Two qubits with ZZ coupling, and one mode with transverse coupling

With Pauli matrices X, Y, Z and an untruncated oscillator a, in units of a's quantum,
H = 1.5(Z₁ + Z₂) − 0.5Z₁Z₂ + a†a + 0.8(X₁ + X₂)(a + a†).
Bound the ground energy E from below, by sums of squares and by constraints on the ground state's moments.

Bounds are rounded outwards (lower ones down, upper ones up). Gaps and percentages come from the printed numbers, unless stated otherwise.

H is real and commutes with Z₁Z₂(−1)^(a†a) and the relabelling (2 → 1, 1 → 2). A Ritz state with up to 16 quanta gives E ≤ −3.9302863, which is S ≈ 0.430 below the uncoupled level at −3.500. Dropping the square A†A with A = 0.8(X₁ + X₂) + a leaves −1.28 + 1.5(Z₁ + Z₂) − 1.28X₁X₂ − 0.5Z₁Z₂, so E ≥ −5.0417, a gap of 2.6 S.

Any other squares A†A may be dropped too, if what remains acts on the qubits alone. Letting A combine a, a† and qubit operators of the same symmetry gives −4.0136, closing 93% of that gap. Further terms in A, the best pair first, with the runners-up in brackets:
X₁X₂a and X₁X₂a†: −3.9343, 99.6% closed (in their place, the pair with Z₁Z₂a would reach about −3.9602 and that with Y₁Y₂a −3.9720).

Pruned and rounded, such a certificate is H = R + Σ Qᵢⱼvᵢ†vⱼ, with Q positive semidefinite and given by its lower triangle:
v = (X₁ + X₂, i(Y₁ + Y₂), X₁Z₂ + Z₁X₂, a, a†, X₁X₂a, X₁X₂a†),
Q = [0.68; −0.26, 0.22; 0.26, 0, 0.22; 0.36, −0.15, 0.11, 0.31; 0.04, −0.15, −0.11, 0, 0.19; 0.36, −0.11, 0.15, 0.16, 0, 0.31; 0.04, 0.11, 0.15, 0, −0.16, 0, 0.19].
Expanding reproduces H's terms with oscillators, here up to adjoints and relabelling:
X₁a: 0.36 + 0.04 + 0.36 + 0.04 = 0.8
a†a: 0.31 + 0.19 + 0.31 + 0.19 = 1
iY₁a: 0.15 − 0.15 + 0.15 − 0.15 = 0
X₁Z₂a: 0.11 − 0.11 + 0.11 − 0.11 = 0
X₁X₂a†a: 2·0.16 − 2·0.16 = 0
What remains is R = −2.62 + 0.46(Z₁ + Z₂) − 1.04X₁X₂ − 0.88Y₁Y₂ − 0.5Z₁Z₂, whose lowest eigenvalue gives E ≥ −4.054. This short version closes 89% of the first gap.

Allowing every A that is linear in the oscillator is the same as minimizing ⟨H⟩ over moments of degree 2 with all ⟨A†A⟩ ≥ 0, and gives −3.93097. An eigenstate also has ⟨[H, O]⟩ = 0, which that optimum violates. For example, with shares from unrounded bounds:
[H, X₁a] = −0.8 − 0.8X₁X₂ − X₁a + 3iY₁a − iY₁Z₂a has the mean 0.0037. Imposed alone, it closes 1.9% of what is left.
[H, iY₁Z₂a] = 0.8(Y₁Y₂ − Z₁Z₂) − X₁a + 3X₁Z₂a − iY₁Z₂a + 1.6(Y₁Y₂a² + Y₁Y₂a†a − Z₁Z₂a² − Z₁Z₂a†a) has the mean 0.0037. Imposed alone, it closes under 1% of what is left.
[H, X₁X₂a²] = −1.6(X₁a + X₂a) − 2X₁X₂a² + 3i(X₁Y₂a² + Y₁X₂a²) has the mean 0.0027. Imposed alone, it closes under 1% of what is left.
A ground state has ⟨O†[H, O]⟩ ≥ 0 as well, since O cannot lower its energy. One case limits the fourth moment:
O = a²: ⟨1.6(X₁a†²a + X₂a†²a) + 2a†²a²⟩ ≤ 0.

In the table O runs over the products whose commutator fits the degree, and ⟨Oᵢ†[H, Oⱼ]⟩ is a positive matrix. A row keeps the bound from a subset of its constraints if that came out higher.
constraints | moments | lower bound | gap/S | time
degree 2: squares | 19 | −3.93097 | 0.0016 | 10 ms
and [H, O] | 19 | −3.930358 | 1.7e-4 | 20 ms
and O†[H, O] | 19 | −3.930358 | 1.7e-4 | 40 ms
degree 4: squares alone | 44 | −3.93097 | 0.0016 | 30 ms
and O†[H, O] for O = a² | 44 | −3.93043 | 3.3e-4 | 30 ms
and [H, O] | 44 | −3.9302963 | 2.3e-5 | 30 ms
and O†[H, O] | 44 | −3.9302963* | 2.3e-5 | 0.1 s
*Proved, but the solver was too inaccurate to tell whether these constraints give more.
Squares of degree 4 alone gain nothing, as their quartic terms cannot cancel. The solver's residuals are bounded with the ground state's ‖aᵏψ‖ ≤ 1.6ᵏ, which follows from taking those powers for O. Maximizing ⟨H⟩ under the last row's constraints gives E ≤ −3.9302773 with no trial state.

With ⟨H⟩ held below the Ritz bound, the sixth row encloses these moments of the equal mixture of ground states:
moment | first row's optimum (uncertified) | proved
⟨Z₁⟩ | −0.830 | [−0.8309, −0.8301]
⟨Z₁Z₂⟩ | 0.728 | [0.726, 0.728]
⟨X₁a⟩ | −0.512 | [−0.513, −0.511]
⟨a²⟩ | 0.820 | [0.817, 0.821]
⟨a†a⟩ | 0.563 | [0.561, 0.566]